Anticommuting sets for the XY model in a field on a star with three arms

Each site has a spin ½ with Pauli matrices X, Y, Z, and a string is a product of these. Enclose the lowest eigenvalue E₀ of
  (a) H = −X₁X₂ − X₁X₃ − X₁X₄ − 2Y₁Y₂ − 2Y₁Y₃ − 2Y₁Y₄ − 3Z₁ − 4Z₂ − 4Z₃ − 4Z₄
  (b) H = −2X₁X₂ − 2X₁X₃ − 2X₁X₄ + Y₁Y₂ + Y₁Y₃ + Y₁Y₄ − 5Z₁ − 2Z₂ − 2Z₃ − 2Z₄

Bounds are rounded outwards (lower ones down, upper ones up). Percentages come from the rounded numbers as printed.

(a) Giving each term its own lowest eigenvalue, E₀ ≥ −24. These terms anticommute:
  X₁X₂ with Y₁Y₃, Y₁Y₄, Z₁, Z₂
  X₁X₃ with Y₁Y₂, Y₁Y₄, Z₁, Z₃
  X₁X₄ with Y₁Y₂, Y₁Y₃, Z₁, Z₄
  Y₁Y₂ with Z₁, Z₂
  Y₁Y₃ with Z₁, Z₃
  Y₁Y₄ with Z₁, Z₄
A sum Σ aP of mutually anticommuting strings squares to Σ a², so it is at least −√(Σ a²). Splitting the terms into such groups,
  −3Z₁ − X₁X₂ − 2Y₁Y₃ ≥ −√(9 + 1 + 4) = −√14
  −4Z₂ − 2Y₁Y₂ ≥ −√(16 + 4) = −2√5
  −X₁X₃ − 4Z₃ ≥ −√(1 + 16) = −√17
  −4Z₄ − 2Y₁Y₄ ≥ −√(16 + 4) = −2√5
  −X₁X₄ ≥ −1
and E₀ ≥ −1 − 4√5 − √14 − √17 ≥ −17.8091.

Putting a = ⟨P⟩ gives Σ⟨P⟩² ≤ 1 on any such set. These inequalities can be added with weights, even where the sets overlap. The weighted sets
  2 × {X₁X₂, Z₂}
  2 × {Y₁Y₂, Z₂}
  1 × {X₁X₃, Y₁Y₂, Z₁}
  1 × {X₁X₃, Z₃}
  3 × {Y₁Y₃, Z₃}
  1 × {X₁X₄, Y₁Y₂, Z₁}
  1 × {X₁X₄, Y₁Y₃, Z₁}
  4 × {Y₁Y₄, Z₄}
add up to 2⟨X₁X₂⟩² + 2⟨X₁X₃⟩² + 2⟨X₁X₄⟩² + 4⟨Y₁Y₂⟩² + 4⟨Y₁Y₃⟩² + 4⟨Y₁Y₄⟩² + 3⟨Z₁⟩² + 4⟨Z₂⟩² + 4⟨Z₃⟩² + 4⟨Z₄⟩² ≤ 15. By Cauchy–Schwarz, with each squared coupling divided by its coefficient in that sum,
  ⟨H⟩² ≤ 15·(1/2 + 1/2 + 1/2 + 4/4 + 4/4 + 4/4 + 9/3 + 16/4 + 16/4 + 16/4) = 585/2,
so E₀ ≥ −3√130/2 ≥ −17.1027.

For an upper bound, take the state with Z₁ = Z₂ = Z₃ = Z₄ = 1. Only products of the fixed strings have nonzero means, so ⟨X₁X₂⟩ = ⟨X₁X₃⟩ = ⟨X₁X₄⟩ = ⟨Y₁Y₂⟩ = ⟨Y₁Y₃⟩ = ⟨Y₁Y₄⟩ = 0. This gives ⟨H⟩ = −3 − 4 − 4 − 4 = −15.

Hence −17.1027 ≤ E₀ ≤ −15, a gap of 14% of the trial energy's depth below the spectrum's mean (at 0). Numerically (uncertified) E₀ ≈ −15.2496, so the lower bound has 88% of the slack. In the numerical ground state the sets have Σ⟨P⟩² ≈ 0.99, 1.00, 0.97, 0.99, 1.00, 0.97, 0.97, 1.00. Equality in the bound would need, among other things, ⟨X₁X₂⟩ ≈ 0.44, ⟨X₁X₃⟩ ≈ 0.44 and ⟨X₁X₄⟩ ≈ 0.44, where that state has −0.15, −0.15 and −0.15.

(b) Term by term, E₀ ≥ −20. Grouping the terms,
  −5Z₁ − 2X₁X₂ + Y₁Y₃ ≥ −√(25 + 4 + 1) = −√30
  −2Z₂ + Y₁Y₂ ≥ −√(4 + 1) = −√5
  −2X₁X₃ − 2Z₃ ≥ −√(4 + 4) = −2√2
  −2X₁X₄ − 2Z₄ ≥ −√(4 + 4) = −2√2
  Y₁Y₄ ≥ −1
and E₀ ≥ −1 − 4√2 − √5 − √30 ≥ −14.3702.

The weighted sets
  1 × {X₁X₂, Z₂}
  1 × {X₁X₃, Y₁Y₂, Z₁}
  1 × {X₁X₃, Z₃}
  1 × {X₁X₄, Y₁Y₃, Z₁}
  1 × {X₁X₄, Z₄}
  1 × {X₁X₂, Y₁Y₄, Z₁}
add up to 2⟨X₁X₂⟩² + 2⟨X₁X₃⟩² + 2⟨X₁X₄⟩² + ⟨Y₁Y₂⟩² + ⟨Y₁Y₃⟩² + ⟨Y₁Y₄⟩² + 3⟨Z₁⟩² + ⟨Z₂⟩² + ⟨Z₃⟩² + ⟨Z₄⟩² ≤ 6. By Cauchy–Schwarz,
  ⟨H⟩² ≤ 6·(4/2 + 4/2 + 4/2 + 1 + 1 + 1 + 25/3 + 4 + 4 + 4) = 176,
so E₀ ≥ −4√11 ≥ −13.2665.

For an upper bound, start from the state with Z₁ = Z₂ = Z₃ = Z₄ = 1. With c = cos θ and s = sin θ, U = exp(iθG/2) has U†PU = cP + i·sPG if P anticommutes with G. Apply U in turn for
  G = Y₁X₄, c₁ = 12/13, s₁ = −5/13
  G = X₁Y₃, c₂ = 12/13, s₂ = −5/13
  G = X₁Y₂, c₃ = 12/13, s₃ = −5/13
Only products of the fixed strings have nonzero means in the starting state, so ⟨X₁X₂⟩ = −s₃ = 5/13, ⟨X₁X₃⟩ = −s₂ = 5/13, ⟨X₁X₄⟩ = −s₁ = 5/13, ⟨Y₁Y₂⟩ = c₁c₂s₃ = −720/2197, ⟨Y₁Y₃⟩ = c₁s₂c₃ = −720/2197, ⟨Y₁Y₄⟩ = s₁c₂c₃ = −720/2197, ⟨Z₁⟩ = c₁c₂c₃ = 1728/2197, ⟨Z₂⟩ = c₃ = 12/13, ⟨Z₃⟩ = c₂ = 12/13, ⟨Z₄⟩ = c₁ = 12/13. This gives ⟨H⟩ = −2·(5/13) − 2·(5/13) − 2·(5/13) − 720/2197 − 720/2197 − 720/2197 − 5·(1728/2197) − 2·(12/13) − 2·(12/13) − 2·(12/13) ≤ −12.7619.

Hence −13.2665 ≤ E₀ ≤ −12.7619, a gap of 4.0% of the trial energy's depth below the spectrum's mean (at 0). Numerically E₀ ≈ −12.7646, so the lower bound has over 99% of the slack. In the ground state the sets have Σ⟨P⟩² ≈ 1.00, 0.88, 1.00, 0.88, 1.00, 0.88. Equality in the bound would need, among other things, ⟨X₁X₂⟩ ≈ 0.45, ⟨X₁X₃⟩ ≈ 0.45 and ⟨X₁X₄⟩ ≈ 0.45, where that state has 0.38, 0.38 and 0.38.